The magnetization curve of a spin-(1, ½, ½) Heisenberg strip with three sites, one triangle and one pentagon per cell

Each cell n ∈ ℤ has spins aₙ, bₙ and cₙ of lengths 1, ½ and ½ (ħ = 1), and

H = H₀ − h Sᶻ_total, with H₀ = Σₙ [aₙ·bₙ + aₙ·cₙ + bₙ·cₙ + bₙ·aₙ₊₁ + cₙ·aₙ₊₂].

Bound M, the ground state's Sᶻ per cell, for h ≥ 0.

Bounds on energies, M and h are rounded outwards (lower ones down, upper ones up). Widths come from the printed bounds.

Let e(h) be the ground-state energy per cell. At h = 2.8, the translates of

K = a₂·b₂ + a₂·c₂ + b₂·c₂ + b₂·a₃ + c₁·a₃ − 1.6 aᶻ₂ − 1.2 aᶻ₃ − 2.8 bᶻ₂ − 1.1 cᶻ₁ − 1.7 cᶻ₂

add up to H. The lowest sectors of K begin at −4.044 for total Sᶻ = ½ (18 states), −4.385 for 3/2 (12), −4.251 for 5/2 (5) and −3.35 for 7/2 (1). So e(2.8) ≥ −4.385.

Below, L ≤ e comes in the same way from clusters of up to ten spins, with optimized weights. These are separate certificates, which are not printed, and L(2.8) = −4.05 improves on the bound from K. A matrix-product state with ⟨H₀⟩ ≤ ε and magnetization m (both rounded safely) gives e ≤ U = ε − hm, rounded up. Reversing all spins shows that M ≥ 0 for h > 0. A ground state at h is a trial state at h′, so (h′ − h)M ≤ U(h) − L(h′), and the best h′ on each side gives the last column. A cluster certificate proves M = 2 for h > 4.001.

h | ε | m | U | L | proved M
0 | −2.5167 | 0 | −2.5167 | −2.66 | within ±0.30
0.4 | −2.4921 | 0.1089 | −2.5356 | −2.684 | 0 to 0.43
0.8 | −2.402 | 0.2584 | −2.6087 | −2.75 | 0 to 0.57
1.2 | −2.2459 | 0.4143 | −2.743 | −2.875 | 0.07 to 0.72
1.6 | −2.0228 | 0.5736 | −2.9405 | −3.061 | 0.23 to 0.88
2 | −1.7085 | 0.7477 | −3.2039 | −3.318 | 0.41 to 1.06
2.4 | −1.2579 | 0.9521 | −3.5429 | −3.638 | 0.60 to 1.27
2.8 | −0.7161 | 1.1608 | −3.9663 | −4.05 | 0.82 to 1.43
3.2 | −0.1523 | 1.3487 | −4.4681 | −4.554 | 1.04 to 1.60
3.6 | 0.6343 | 1.5793 | −5.0511 | −5.107 | 1.25 to 1.75
4 | 2.25001 | 2 | −5.74999 | −5.75001 | 1.60 to 2
4.4 | 2.25 | 2 | −6.55 | −6.55 | 2

The trial magnetization rises at every step of this grid until it saturates.

At h = 2, the rows 1.2 and 2.8 give (−2.875 + 3.2039)/0.8 ≤ M ≤ (−3.2039 + 4.05)/0.8. That interval depends on the cluster (a run of sites in the order a₁, b₁, c₁, a₂, …) as follows. The row c₁…a₃ beats the −4.385 of K on the same cluster, because K has simple weights in place of the optimal ones.

best of up to three clusters of each length, by the sum of both L | L(1.2) | L(2.8) | M(2) | width, as a part of saturation | time
c₁…a₃ | −3.449 | −4.38 | 0 to 1.48 | 74% | 0.04 s
b₁…a₃ | −3.289 | −4.358 | 0 to 1.45 | 73% | 0.07 s
c₁…c₃ | −3.022 | −4.123 | 0.22 to 1.15 | 47% | 0.2 s
c₁…a₄ | −2.941 | −4.097 | 0.32 to 1.12 | 40% | 0.5 s
a₁…c₃ | −2.899 | −4.06 | 0.38 to 1.08 | 35% | 1 s
first table (up to 10 spins) | −2.875 | −4.05 | 0.41 to 1.06 | 33% | 2 s

The rounded table can't prove an exactly flat plateau, but it limits how wide one can be. A state of magnetization M has ⟨H₀⟩ ≥ L + hM for every row of the first table. To be a ground state it must lie at or below every trial energy, which is possible only between the fields listed here for chosen values of M.

M | ⟨H₀⟩ ≥ | lowest h | highest h
0 | −2.66 | 0 | (−2.402 + 2.66)/0.2584 ≤ 1.00
1 | −1.238 | (−1.238 + 1.7085)/(1 − 0.7477) ≥ 1.86 | (−0.1523 + 1.238)/(1.3487 − 1) ≤ 3.12